A lower bound worked in full for carbonyl sulfide (OCS), (4e, 4o)

The model geometry is linear, with these bond lengths in Å: C–O 1.16; C–S 1.56. H is the Coulomb Hamiltonian of 4 electrons in the 4 natural orbitals of a ¹A₁ CASSCF/cc-pVDZ solution, with 13 inner orbitals (9 a₁, 2 b₁, 2 b₂) kept full.

Orbitals (C2v labels; main atomic weights):
1 (b₁), 2 (b₂): π(C–O); O 2p 76%, C 2p 17%
3 (b₁), 4 (b₂): π*(C–O, C–S); C 2p 53%, O 2p 20%, non-valence 14%

With E_pq = Σ_σ a†_pσ a_qσ, and leaving out the constant energy of the nuclei and inner orbitals, H = Σ h_pq E_pq + ½ Σ (pq|rs)(E_pq E_rs − δ_qr E_ps). The integrals below, rounded to whole millihartrees (mEh), define this finite model, whose lower bounds say nothing about the continuum. Those not related to them by permutation symmetry are zero.
h₁₁ = −2375, h₂₂ = −2375, h₃₃ = −1598, h₄₄ = −1598, h₁₃ = 471, h₂₄ = −471
(11|11) = 635, (22|22) = 635, (33|33) = 556, (44|44) = 556, (11|22) = 580, (11|33) = 562, (11|44) = 523, (22|33) = 523, (22|44) = 562, (33|44) = 514
(12|12) = 28, (13|13) = 169, (14|14) = 15, (23|23) = 15, (24|24) = 169, (34|34) = 21
(11|13) = −172, (11|24) = 150, (12|14) = 11, (12|23) = −11, (12|34) = −20, (13|22) = −150, (13|24) = −138, (13|33) = −108, (13|44) = −98, (14|23) = −15, (14|34) = −5, (22|24) = 172, (23|34) = 5, (24|33) = 98, (24|44) = 108

Enclose its lowest singlet energy E by a trial state and a certificate short enough to check.

Energy bounds are rounded outwards (lower ones down, upper ones up), and floors on eigenvalues and the certificate's constant are rounded down. Gaps come from the printed energies.

The determinant Φ with occupations |2200⟩ has E₀ = 2h₁₁ + 2h₂₂ + (11|11) + (22|22) + 4(11|22) − 2(12|12) = −5966. These orthogonal functions have its spin:
E₃₁E₄₂Φ, with squared norm 4 and coupling to Φ 4(13|24) − 2(14|23) = −522
E₃₁²Φ/2, with coupling to Φ (13|13) = 169, lies −2h₁₁ + 2h₃₃ − (11|11) + (33|33) − 4(11|22) + 4(22|33) + 2(12|12) − 2(23|23) = 1273 above it
E₄₂²Φ/2, with coupling to Φ (24|24) = 169
E₃₁²E₄₂²Φ/4, with coupling to Φ 0
On Φ and these, H − E₀ has the lower triangle [0; −522, 6330; 169, −512, 1273; 169, −512, 0, 1273; 0, −522, 169, 169, 2700]. The coefficients 1, 0.06, −0.1, −0.1, 0.02 give E ≤ −5966 − 71.2288/1.0348 ≤ −6034.83. Full CI, which is numerically exact, gives E ≤ −6037.224, so the correlation energy E₀ − E is 71.224 mEh.

On 4 electrons, H is a sum over pairs of K = (h + h′)/3 + v, where h and h′ act on the pair's two electrons and v is their repulsion. A singlet has on average 3 singlet and 3 triplet pairs. Each costs at least K's lowest eigenvalue for its spin (the D condition). The normalized pair 11 has 2×(−2375)/3 + 635 = −948.3, and 12 has (−2375 − 2375)/3 + 580 ± 28. Here are K's blocks, as rounded lower triangles, each with a floor on its eigenvalues that was proved by exact elimination.
Singlet 11, 13, 22, 24, 33, 44: [−948.3; −21.2, −593.3; 28.0, −15.6, −948.3; 15.6, −35.0, 21.2, −593.3; 169.0, 69.3, 15.0, 7.1, −509.3; 15.0, −7.1, 169.0, −69.3, 21.0, −509.3] ≥ −1026.4
Singlet 12, 14, 23, 34: [−975.3; 4.0, −786.3; −4.0, −158.0, −786.3; −153.0, 54.0, −54.0, −530.3] ≥ −1024.9
Triplet 12, 14, 23, 34: [−1031.3; −18.0, −816.3; −18.0, 118.0, −816.3; −123.0, 64.0, 64.0, −572.3] ≥ −1062.3
Triplet 13, 24: [−931.3; −5.0, −931.3] ≥ −936.4
So E ≥ −3×1026.4 − 3×1062.3 = −6266.1, a gap of 321% of the correlation energy.

Holes give the Q condition. The full shell has the Fock elements F₁₁ = −2375 + 635 + 2×580 − 28 + 2×562 − 169 + 2×523 − 15 = 1378, F₂₂ = −2375 + 635 + 2×580 − 28 + 2×523 − 15 + 2×562 − 169 = 1378, F₃₃ = −1598 + 556 + 2×562 − 169 + 2×523 − 15 + 2×514 − 21 = 1951, F₄₄ = −1598 + 556 + 2×523 − 15 + 2×562 − 169 + 2×514 − 21 = 1951, F₁₃ = −289 and F₂₄ = 289, and the energy tr(h + F) = −1288. Its 4 holes have −F for h and the same repulsion, and form 3 singlet and 3 triplet pairs.
Singlet 11, 13, 22, 24, 33, 44: [−283.7; −107.0, −378.7; 28.0, −15.6, −283.7; 15.6, −35.0, 107.0, −378.7; 169.0, −16.5, 15.0, 7.1, −744.7; 15.0, −7.1, 169.0, 16.5, 21.0, −744.7] ≥ −813.9
Singlet 12, 14, 23, 34: [−310.7; 64.7, −571.7; −64.7, −158.0, −571.7; −153.0, −6.7, 6.7, −765.7] ≥ −813.2
Triplet 12, 14, 23, 34: [−366.7; 42.7, −601.7; 42.7, 118.0, −601.7; −123.0, 3.3, 3.3, −807.7] ≥ −840.8
Triplet 13, 24: [−716.7; −5.0, −716.7] ≥ −721.7
So E ≥ −1288 − 3×813.9 − 3×840.8 = −6252.1, a gap of 302%.

Subtracting squares first does better. Let γ_pq = ⟨E_pq⟩ and Γ_pq,rs = Σ_στ ⟨a†_pσ a†_qτ a_sτ a_rσ⟩ = Γ_qp,sr = Γ_rs,pq in a real state, so that ⟨H⟩ = Σ h_pq γ_pq + ½ Σ (pr|qs) Γ_pq,rs. ‖B‖² is ⟨B†B⟩ summed over any spin components, and P†_pq = a†_p↑a†_q↓ + a†_q↑a†_p↓ (one term if p = q).
s₁ = ‖E₁₃ − 0.48E₂₄ − 0.2E₄₂ + 0.19E₃₁‖² = 0.0361γ₁₁ + 0.04γ₂₂ + γ₃₃ + 0.2304γ₄₄ + 1.0361Γ₁₃,₃₁ + 0.2704Γ₂₄,₄₂ + 0.38Γ₁₁,₃₃ − 0.5824Γ₁₂,₃₄ − 1.036Γ₁₄,₃₂ + 0.192Γ₂₂,₄₄
s₂ = ‖E₃₄ − 0.87E₁₄ − 0.79E₁₂ − 0.29E₂₁‖² = 0.0841γ₁₁ + 0.6241γ₂₂ + 1.7569γ₄₄ + 1.3746γ₂₄ + 0.7082Γ₁₂,₂₁ + 0.7569Γ₁₄,₄₁ + Γ₃₄,₄₃ + 0.4582Γ₁₁,₂₂ + 0.5046Γ₁₁,₂₄ + 1.3746Γ₁₂,₄₁ − 0.58Γ₁₃,₂₄ − 1.58Γ₁₄,₂₃ − 1.74Γ₁₄,₄₃
s₃ = ‖P†₁₁ − 0.18P†₁₃ + 0.1P†₃₃‖² = 1.0748 − 1.0324γ₁₁ − 0.0424γ₃₃ + 0.396γ₁₃ + 0.5Γ₁₁,₁₁ + 0.0324Γ₁₃,₁₃ + 0.0324Γ₁₃,₃₁ + 0.005Γ₃₃,₃₃ − 0.36Γ₁₁,₁₃ + 0.1Γ₁₁,₃₃ − 0.036Γ₁₃,₃₃
s₄ = ‖E₂₄ − 0.26E₃₃ + 0.13E₄₂ − 0.13E₃₁‖² = 0.0169γ₁₁ + 0.0169γ₂₂ + 0.0676γ₃₃ + γ₄₄ + 0.0676γ₁₃ + 0.0169Γ₁₃,₃₁ + 1.0169Γ₂₄,₄₂ + 0.0676Γ₃₃,₃₃ − 0.26Γ₁₂,₃₄ + 0.0676Γ₁₃,₃₃ − 0.0338Γ₁₄,₃₂ + 0.26Γ₂₂,₄₄ − 0.5876Γ₂₃,₄₃
s₅ = ‖P†₁₂ − 0.92P†₂₃ − 0.08P†₃₄‖² = 3.7056 − γ₁₁ − 1.8464γ₂₂ − 0.8528γ₃₃ − 0.0064γ₄₄ + 1.84γ₁₃ − 0.1472γ₂₄ + Γ₁₂,₁₂ + Γ₁₂,₂₁ + 0.8464Γ₂₃,₂₃ + 0.8464Γ₂₃,₃₂ + 0.0064Γ₃₄,₃₄ + 0.0064Γ₃₄,₄₃ − 1.84Γ₁₂,₂₃ − 1.84Γ₁₂,₃₂ − 0.16Γ₁₂,₃₄ − 0.16Γ₁₂,₄₃ + 0.1472Γ₂₃,₃₄ + 0.1472Γ₂₃,₄₃
s₆ = ‖E₁₄ − 0.61E₁₂ + 0.39E₃₄ − 0.02E₂₁‖² = 0.0004γ₁₁ + 0.3721γ₂₂ + 1.1521γ₄₄ − 1.22γ₂₄ + 0.3725Γ₁₂,₂₁ + Γ₁₄,₄₁ + 0.1521Γ₃₄,₄₃ + 0.0244Γ₁₁,₂₂ − 0.04Γ₁₁,₂₄ − 1.22Γ₁₂,₄₁ − 0.0156Γ₁₃,₂₄ − 0.4758Γ₁₄,₂₃ + 0.78Γ₁₄,₄₃
s₇ = ‖P†₂₂ + 0.13P†₄₄ + 0.1P†₂₄ − 0.05P†₁₃‖² = 1.0419 − 0.0025γ₁₁ − 1.01γ₂₂ − 0.0025γ₃₃ − 0.0269γ₄₄ − 0.226γ₂₄ + 0.0025Γ₁₃,₁₃ + 0.0025Γ₁₃,₃₁ + 0.5Γ₂₂,₂₂ + 0.01Γ₂₄,₂₄ + 0.01Γ₂₄,₄₂ + 0.00845Γ₄₄,₄₄ − 0.1Γ₁₃,₂₂ − 0.01Γ₁₃,₂₄ − 0.01Γ₁₃,₄₂ − 0.013Γ₁₃,₄₄ + 0.2Γ₂₂,₂₄ + 0.13Γ₂₂,₄₄ + 0.026Γ₂₄,₄₄
s₈ = ‖P†₂₃ + 0.91P†₁₂ − 0.16P†₃₄‖² = 3.7074 − 0.8281γ₁₁ − 1.8281γ₂₂ − 1.0256γ₃₃ − 0.0256γ₄₄ − 1.82γ₁₃ + 0.32γ₂₄ + 0.8281Γ₁₂,₁₂ + 0.8281Γ₁₂,₂₁ + Γ₂₃,₂₃ + Γ₂₃,₃₂ + 0.0256Γ₃₄,₃₄ + 0.0256Γ₃₄,₄₃ + 1.82Γ₁₂,₂₃ + 1.82Γ₁₂,₃₂ − 0.2912Γ₁₂,₃₄ − 0.2912Γ₁₂,₄₃ − 0.32Γ₂₃,₃₄ − 0.32Γ₂₃,₄₃

In ⟨H⟩ − 315.3s₁ − 52s₂ − 187.2s₃ − 210s₄ − 40.9s₅ − 35s₆ − 225s₇ − 30s₈, these coefficients change:
constant: −1.0748×187.2 − 3.7056×40.9 − 1.0419×225 − 3.7074×30 ≥ −698.42
γ₁₁: −2375 − 0.0361×315.3 − 0.0841×52 + 1.0324×187.2 − 0.0169×210 + 40.9 − 0.0004×35 + 0.0025×225 + 0.8281×30 ≈ −2134.75
γ₂₂: −2375 − 0.04×315.3 − 0.6241×52 − 0.0169×210 + 1.8464×40.9 − 0.3721×35 + 1.01×225 + 1.8281×30 ≈ −2079.03
γ₃₃: −1598 − 315.3 + 0.0424×187.2 − 0.0676×210 + 0.8528×40.9 + 0.0025×225 + 1.0256×30 ≈ −1853.35
γ₄₄: −1598 − 0.2304×315.3 − 1.7569×52 − 210 + 0.0064×40.9 − 1.1521×35 + 0.0269×225 + 0.0256×30 ≈ −2005.25
γ₁₃: 942 − 0.396×187.2 − 0.0676×210 − 1.84×40.9 + 1.82×30 ≈ 833.02
γ₂₄: −942 − 1.3746×52 + 0.1472×40.9 + 1.22×35 + 0.226×225 − 0.32×30 ≈ −923.51
Γ₁₁,₁₁: 317.5 − 0.5×187.2 = 223.9
Γ₁₂,₁₂: 580 − 40.9 − 0.8281×30 ≈ 514.26
Γ₁₂,₂₁: 28 − 0.7082×52 − 40.9 − 0.3725×35 − 0.8281×30 ≈ −87.61
Γ₁₃,₁₃: 562 − 0.0324×187.2 − 0.0025×225 ≈ 555.37
Γ₁₃,₃₁: 169 − 1.0361×315.3 − 0.0324×187.2 − 0.0169×210 − 0.0025×225 ≈ −167.86
Γ₁₄,₄₁: 15 − 0.7569×52 − 35 ≈ −59.36
Γ₂₂,₂₂: 317.5 − 0.5×225 = 205
Γ₂₃,₂₃: 523 − 0.8464×40.9 − 30 ≈ 458.38
Γ₂₃,₃₂: 15 − 0.8464×40.9 − 30 ≈ −49.62
Γ₂₄,₂₄: 562 − 0.01×225 = 559.75
Γ₂₄,₄₂: 169 − 0.2704×315.3 − 1.0169×210 − 0.01×225 ≈ −132.06
Γ₃₃,₃₃: 278 − 0.005×187.2 − 0.0676×210 ≈ 262.87
Γ₃₄,₃₄: 514 − 0.0064×40.9 − 0.0256×30 ≈ 512.97
Γ₃₄,₄₃: 21 − 52 − 0.0064×40.9 − 0.1521×35 − 0.0256×30 ≈ −37.35
Γ₄₄,₄₄: 278 − 0.00845×225 ≈ 276.1
Γ₁₁,₁₃: −344 + 0.36×187.2 ≈ −276.61
Γ₁₁,₂₂: 28 − 0.4582×52 − 0.0244×35 ≈ 3.32
Γ₁₁,₂₄: 22 − 0.5046×52 + 0.04×35 ≈ −2.84
Γ₁₁,₃₃: 169 − 0.38×315.3 − 0.1×187.2 ≈ 30.47
Γ₁₂,₂₃: −22 + 1.84×40.9 − 1.82×30 ≈ −1.34
Γ₁₂,₃₂: −300 + 1.84×40.9 − 1.82×30 ≈ −279.34
Γ₁₂,₃₄: −276 + 0.5824×315.3 + 0.26×210 + 0.16×40.9 + 0.2912×30 ≈ −22.49
Γ₁₂,₄₁: 22 − 1.3746×52 + 1.22×35 ≈ −6.78
Γ₁₂,₄₃: −30 + 0.16×40.9 + 0.2912×30 = −14.72
Γ₁₃,₂₂: −22 + 0.1×225 = 0.5
Γ₁₃,₂₄: −40 + 0.58×52 + 0.0156×35 + 0.01×225 ≈ −7.04
Γ₁₃,₃₃: −216 + 0.036×187.2 − 0.0676×210 ≈ −223.46
Γ₁₃,₄₂: −30 + 0.01×225 = −27.75
Γ₁₃,₄₄: −10 + 0.013×225 ≈ −7.08
Γ₁₄,₂₃: −40 + 1.58×52 + 0.4758×35 ≈ 58.81
Γ₁₄,₃₂: −276 + 1.036×315.3 + 0.0338×210 ≈ 57.75
Γ₁₄,₄₃: −10 + 1.74×52 − 0.78×35 = 53.18
Γ₂₂,₂₄: 344 − 0.2×225 = 299
Γ₂₂,₄₄: 169 − 0.192×315.3 − 0.26×210 − 0.13×225 ≈ 24.61
Γ₂₃,₃₄: 10 − 0.1472×40.9 + 0.32×30 ≈ 13.58
Γ₂₃,₄₃: 196 + 0.5876×210 − 0.1472×40.9 + 0.32×30 ≈ 322.98
Γ₂₄,₄₄: 216 − 0.026×225 = 210.15
Sharing each, unrounded, among its equal moments gives new integrals, and a new K.
Singlet 11, 13, 22, 24, 33, 44: [−975.37; 0.75, −941.85; 3.32, 0.35, −976.02; −2.01, −17.40, −6.25, −933.73; 30.47, 38.34, 15.00, 7.07, −709.83; 15.00, −5.00, 24.61, −69.07, 21.00, −784.63] ≥ −980.01
Singlet 12, 14, 23, 34: [−977.94; −7.31, −916.36; −1.51, 58.28, −902.03; −18.60, 67.43, 14.36, −810.58] ≥ −979.99
Triplet 12, 14, 23, 34: [−802.73; −0.53, −797.64; 0.16, 0.53, −802.79; −3.88, 14.25, −0.78, −735.87] ≥ −803.04
Triplet 13, 24: [−606.13; 10.35, −669.62] ≥ −671.27
So E ≥ −698.42 − 3×980.01 − 3×803.04 = −6047.57, a gap of 15%, and with the short trial state −6047.57 ≤ E ≤ −6034.83.

What each square buys, with the weights optimized afresh each time:
square | E ≥ with those up to it | E ≥ with all but it
s₁ | −6160.0 | −6214.6
s₂ | −6149.1 | −6121.1
s₃ | −6113.5 | −6117.9
s₄ | −6095.4 | −6084.7
s₅ | −6094.0 | −6089.3
s₆ | −6085.2 | −6069.7
s₇ | −6079.4 | −6084.8
s₈ | −6047.3 | −6079.4

A semidefinite program over all squares of aa, a†a† and a†a (DQG) certifies −6038.904 (a gap of 2.4%, in 0.04 s). Adding T1 and T2′, the sums of two squares of cubic operators whose three-electron terms cancel, gives −6037.695 (a gap of 0.66%, in 0.1 s).